Weighted clusters for the mixed-spin (1/2, 1) Heisenberg model on the two-sublattice lonsdaleite lattice, J = (1, 1)

Spins 1/2 (A sites) and 1 (B sites) sit on the infinite lonsdaleite lattice (hexagonal diamond). Its 3D cell has four sites (A1, A2, B1, B2), and B1(−1,0,0) is B1 shifted by (−1,0,0) cells. Each cell's eight bonds form two symmetry classes:
class 1, J₁ = 1: A1–B1, A1–B1(−1,0,0), A1–B1(0,1,0), A2–B2, A2–B2(1,0,0), A2–B2(0,−1,0) (making sheets)
class 2, J₂ = 1: A1–B2, A2–B1(0,0,1) (making dimers)
H = Σ J Sᵢ·Sⱼ counts each bond once, with ħ = 1. Bound the ground-state energy per site, e.

Bounds are rounded outwards (lower ones down, upper ones up), and a tiny safety margin can shift even round values. Gaps and percentages come from the printed numbers.

Let c₁, c₂ be the means of ⟨S·S⟩ over each class. Then e = 1.5 c₁ + 0.5 c₂. Adding angular momenta shows 3c₁ + c₂ ≥ −5/2 on a four-arm star (A1, B1, B2, B1(−1,0,0), B1(0,1,0)). Multiplying by 0.5 gives e ≥ −1.2500.

Any state bounds e from above. These repeat a unit along the given cell vectors, perhaps with commuting or disjoint gates on top, so that interval arithmetic can evaluate them on the infinite lattice.
optimized unit | repeated by | e ≤
four unentangled spins | (1,0,0) (0,1,0) (0,0,1) | −1 + 10⁻⁶
four spins with 8 commuting gates exp(−iθSᶻSᶻ), one a bond, in local axes | (1,0,0) (0,1,0) (0,0,1) | −1.1799
one 12-site cluster | (2,1,0) (1,2,0) (0,0,1) | −1.1226
one 12-site cluster joined by one 4-site, two 3-site and one 2-site gate | (1,2,0) (1,1,−1) (1,−1,0) | −1.1699

For Anderson's cluster bound, spread one cell's total couplings, 6 for c₁ and 2 for c₂, over the matching terms in a cluster, to make an operator W. Averaged over its symmetry copies, ⟨W⟩ = 4e in the ground state, so e ≥ λ/4 for its lowest eigenvalue λ. The weights can be tuned, and other terms added with weights that cancel over equivalent places, since neither changes that average. These are six of 44 clusters tried with tuned weights, each the best trade-off of bound and simplicity in its size range, except IV, picked as a weaker contrast:
I, A1 with one of its four neighbours and three further sites: A1, B2, A2, A2(−1,0,0), A2(0,1,0)
II, A1 with its four neighbours: A1, B2, B1, B1(−1,0,0), B1(0,1,0)
III, A1 with its four neighbours and three further sites: A1, B2, B1, B1(−1,0,0), B1(0,1,0), A2, A2(−1,0,0), A2(0,1,0)
IV, a class-1 hexagon with three of its twelve neighbours: A1, B1, A1(1,0,0), B1(1,1,0), A1(1,1,0), B1(0,1,0), A2(0,0,−1), A2(0,1,−1), A2(1,1,−1)
V, A1 with its four neighbours and five further sites: A1, B2, B1, B1(−1,0,0), B1(0,1,0), A2(0,0,−1), A2(−1,0,−1), A2(0,1,−1), B2(0,0,−1), A1(0,0,−1)
VI, A1 with its four neighbours and seven further sites: A1, B2, B1, B1(−1,0,0), B1(0,1,0), A2(0,0,−1), A2(−1,0,−1), A2(0,1,−1), B2(0,0,−1), A2, A2(−1,0,0), A2(0,1,0)

The table has certified lower bounds on e, with the number of free weights in brackets. The gap is from a row's best bound to the best trial state's energy, relative to that energy's magnitude, 1.1799.
cluster | sites | bonds by class | equal weights | tuned weights | added pair terms | added four-site terms | gap | seconds
I | 5 | 3+1 | −1.5001 | none free | none free | none free | 27% | <0.1
II | 5 | 3+1 | −1.2501 | none free | none free | none free | 5.9% | <0.1
III | 8 | 6+1 | −1.3406 | −1.2501 (1) | none free | none free | 5.9% | 0.2
IV | 9 | 6+3 | −1.5134 | none free | −1.5071 (1) | none free | 28% | 0.1
V | 10 | 6+5 | −1.3541 | −1.2496 (3) | −1.2449 (7) | −1.2449 (10) | 5.5% | 2
VI | 12 | 9+4 | −1.4054 | −1.2495 (3) | −1.2386 (8) | not run | 5.0% | 23
On VI, tuned weights close 69% of the gap from −1.4054 and added pair terms 4.8%. The 8 sites of III beat the 9 of IV by 0.257.

Number the sites of II from 1 to 5. Equal weights put 2 for c₁ on 1–3, 1–4, 1–5; 2 for c₂ on 1–2. For total Sᶻ = 3/2, 5/2, 7/2, 9/2, W's lowest levels are −5.0000, −5.0000, −5.0000, 4.0000, and no other sector goes below the least of them. Interval Cholesky factorization proves W ≥ −5.0001, so e ≥ −1.2501.

The best lower bound is the table's entry for VI with added pair terms, whose certificate isn't printed. So −1.2386 ≤ e ≤ −1.1799, which is 0.1799 to 0.2386 below the unentangled state's −1. Quantum Monte Carlo on 1024 sites at temperature 1/20 gives an uncertified −1.1961 ± 0.0002, 72% of the way from the lower bound to the upper.
uncertified mean | optimum of cluster VI | best trial state | difference × coefficient in e
c₁ | −0.6228 | −0.5900 | 0.0492
c₂ | −0.6087 | −0.5900 | 0.0094
The last column adds up to 0.0586, which differs from cluster VI's gap of 0.0587 owing to rounding.

Retuning cluster V, without added terms, at other values of J₂ gives these bounds, beside its uncertified means:
J₂ | e ≥ | c₁ | c₂
0.25 | −1.0495 | −0.66 | −0.43
0.5 | −1.1082 | −0.65 | −0.50
0.75 | −1.1754 | −0.64 | −0.57
1.25 | −1.3291 | −0.61 | −0.66
1.5 | −1.4133 | −0.60 | −0.69
2 | −1.5939 | −0.56 | −0.75
Used as a trial state at another J₂, the original ground state has energy e + (0.5 c₂)(J₂ − 1), which can't be below that row's bound. Since e ≤ −1.1799, J₂ = 2 gives c₂ ≥ (−1.5939 + 1.1799)/0.5 ≥ −0.828 and J₂ = 0.25 gives c₂ ≤ (−1.0495 + 1.1799)/(−0.375) ≤ −0.347.